Casimir bounds for spins 2 on a centred wheel with 12 spokes

All 13 sites have spin s = 2. H = Σ J Sᵢ·Sⱼ over 24 bonds:
J = 2 on 1–13, 2–13, 3–13, 4–13, 5–13, 6–13, 7–13, 8–13, 9–13, 10–13, 11–13, 12–13
J = 1 on 1–2, 1–12, 2–3, 3–4, 4–5, 5–6, 6–7, 7–8, 8–9, 9–10, 10–11, 11–12
Bound E₀, the lowest of its 1.2×10⁹ energies, by splitting H into solvable pieces.

Bounds are rounded outwards (lower ones down, upper ones up). Gaps, the slack and its shares come from the printed numbers.

If H is a sum of pieces, E₀ is at least the sum of their lowest eigenvalues. S(A) sums the spins on the sites A, so S(A)² = Σ s(s+1) + 2Σ Sᵢ·Sⱼ. Two such spins of sizes a and b, coupled to c (written a ⊗ b → c), have S(A)·S(B) = [c(c+1) − a(a+1) − b(b+1)]/2. Images are under the 24 symmetries generated by (2 12)(3 11)(4 10)(5 9)(6 8) and (1 2 3 4 5 6 7 8 9 10 11 12).

Minimizing each bond, E₀ ≥ −12×2×(2 + 1) − 12×2×2×(2 + 1) = −216. That would need S₁₃·S(1…12) = −12×6 = −72, below its minimum −50.

A star is a site with some of its neighbours. A linear program shares the couplings among stars:
  1.5 S₁₃·S(1…12) ≥ −1.5×2×(24 + 1) = −75
  0.5 S₁·S(2,12,13) ≥ −0.5×2×(6 + 1) = −7 [12 images]
Pairs in several pieces get their full J: 2×0.5 = 1 on 1–2; 1.5 + 0.5 = 2 on 1–13 (and pairs equivalent by symmetry). So E₀ ≥ −75 − 12×7 = −159. No weights do better: ⟨Sᵢ·Sⱼ⟩ = −59/12 on 1–2, 1–12, 2–3, 3–4, 4–5, 5–6, 6–7, 7–8, 8–9, 9–10, 10–11, 11–12; −25/6 on 1–13, 2–13, 3–13, 4–13, 5–13, 6–13, 7–13, 8–13, 9–13, 10–13, 11–13, 12–13 obeys all such inequalities at this energy. But it makes S(1,2,13)² = 18 + 2×(−59/12 − 2×25/6) = −8.5, below its minimum 0.

Adding triangles:
  0.5 S(1,2,13)² ≥ 0 [12 images]
Pairs in several pieces get their full J: 2×1 = 2 on 1–13 (and pairs equivalent by symmetry). Subtract the squares' s(s+1) terms, 18×6 = 108. So E₀ ≥ −108. Bicliques such as S(1,3)·S(2,13) gain nothing.

S(A)², S(B)² and S(A)·S(B) commute, so mixed pieces are solvable too, bonded or not:
  (119/95) S₁₃·S(1…12) + (39/380) S(1…12)² is least at 2 ⊗ 12 → 10: (119/95)×(−26) + (39/380)×156 = −1573/95
  −(17/380) S₁·S(3,4,5,6,13) + (17/760) S(3,4,5,6,13)² is least at 2 ⊗ 2 → 4: −(17/380)×4 + (17/760)×6 = −17/380 [24 images]
  −(23/380) S₁·S(3,6,7,11,13) + (11/760) S(3,6,7,11,13)² is least at 2 ⊗ 4 → 6: −(23/380)×8 + (11/760)×20 = −37/190 [24 images]
  −(1/38) S(1,2)·S(3,4,5,6) + (7/380) S(1,2)² + (1/152) S(3,4,5,6)² is least at 4 ⊗ 8 → 12: −(1/38)×32 + (7/380)×20 + (1/152)×72 = 0 [24 images]
  −(7/76) S(1,7)·S(3,4,5,13) + (7/760) S(1,7)² + (7/76) S(3,4,5,13)² is least at 4 ⊗ 2 → 6: −(7/76)×8 + (7/760)×20 + (7/76)×6 = 0 [12 images]
Pairs in several pieces get their full J: 39/190 + 2×7/38 + 6×17/380 + 2×7/190 + 2×11/380 + 6×1/76 − 2×1/38 = 1 on 1–2; 39/190 + 7/38 + 4×17/380 + 4×1/76 − 4×1/38 − 2×17/380 − 4×23/380 − 2×7/76 = 0 on 1–3; 39/190 + 2×17/380 + 2×11/380 + 2×1/76 − 4×1/38 − 2×17/380 − 2×7/76 = 0 on 1–4; 39/190 + 6×11/380 − 4×1/38 − 2×17/380 − 2×7/76 = 0 on 1–5; 39/190 + 2×11/380 − 2×1/38 − 2×17/380 − 2×23/380 = 0 on 1–6; 39/190 + 2×7/380 − 4×23/380 = 0 on 1–7; 119/95 + 3×7/38 + 8×17/380 + 8×11/380 − 2×17/380 − 2×23/380 − 2×7/76 = 2 on 1–13 (and pairs equivalent by symmetry). Subtract the squares' s(s+1) terms, (1122/95)×6 = 6732/95. So E₀ ≥ −1573/95 − 24×17/380 − 24×37/190 − 6732/95 = −8851/95.

Any state's mean energy bounds E₀ from above. A collinear state with 2, 4, 6, 8, 10, 12 down frustrates 1–13, 3–13, 5–13, 7–13, 9–13, 11–13 and gives −6×8 − 12×4 + 6×8 = −48. In a coupled state Sᵢ acts as gᵢS(A) (projection theorem), with g = 1 at first. Joining A to B adds the energy K times the product S(A)·S(B), where K = Σ J gᵢgⱼ over the bonds between them:
  Align S(1,3,5,7,9,11) to 12: g = 1/6.
  Align S(2,4,6,8,10,12) to 12: g = 1/6.
  S(1,3,5,7,9,11) with S(2,4,6,8,10,12), 12 ⊗ 12 → 11: product (132 − 156 − 156)/2 = −90, K = 12×1×(1/6)×(1/6) = 1/3, energy −30; g scales by 1/2 and 1/2.
  S(1…12) with S₁₃, 11 ⊗ 2 → 9: product (90 − 132 − 6)/2 = −24, K = 12×2×(1/12) = 2, energy −48.
So E₀ ≤ −30 − 48 = −78, with S = 9.

method | certified E₀ | relative gap to −81.014
24 bonds | ≥ −216.000 | 167%
+ 4131 stars | ≥ −159.000 | 96.3%
+ 12 triangles | ≥ −108.000 | 33%
+ 12 bicliques | ≥ −108.000 | 33%
85 pieces as above | ≥ −93.169 | 15%
SDP, ⟨O†O⟩ ≥ 0 for O linear in the spins (7 moments, <0.1 s) | ≥ −108.001 | 33%
SDP, O quadratic (170 moments, 0.4 s) | ≥ −82.268 | 1.5%
collinear | ≤ −48.000 | 41%
coupled | ≤ −78.000 | 3.7%
matrix-product state (80 multiplets kept, S = 9, 7 s) | ≤ −81.014 | 0

Uncertified ⟨Sᵢ·Sⱼ⟩, averaged over images, in the matrix-product state (coupled state in brackets): −2.75 (−2.50) on 1–2, −2.00 (−2.00) on 1–13. The last split's slack, −81.014 + 93.169 = 12.155, divides among its pieces by how far their means in that state (from unrounded correlations) exceed their minima:
piece | mean | minimum | share with images
−(7/76) S(1,7)·S(3,4,5,13) + (7/760) S(1,7)² + (7/76) S(3,4,5,13)² | 0.347 | 0 | 34%
−(17/380) S₁·S(3,4,5,6,13) + (17/760) S(3,4,5,6,13)² | 0.125 | −17/380 | 34%
−(1/38) S(1,2)·S(3,4,5,6) + (7/380) S(1,2)² + (1/152) S(3,4,5,6)² | 0.082 | 0 | 16%
−(23/380) S₁·S(3,6,7,11,13) + (11/760) S(3,6,7,11,13)² | −0.115 | −37/190 | 16%
(119/95) S₁₃·S(1…12) + (39/380) S(1…12)² | −16.511 | −1573/95 | <0.5%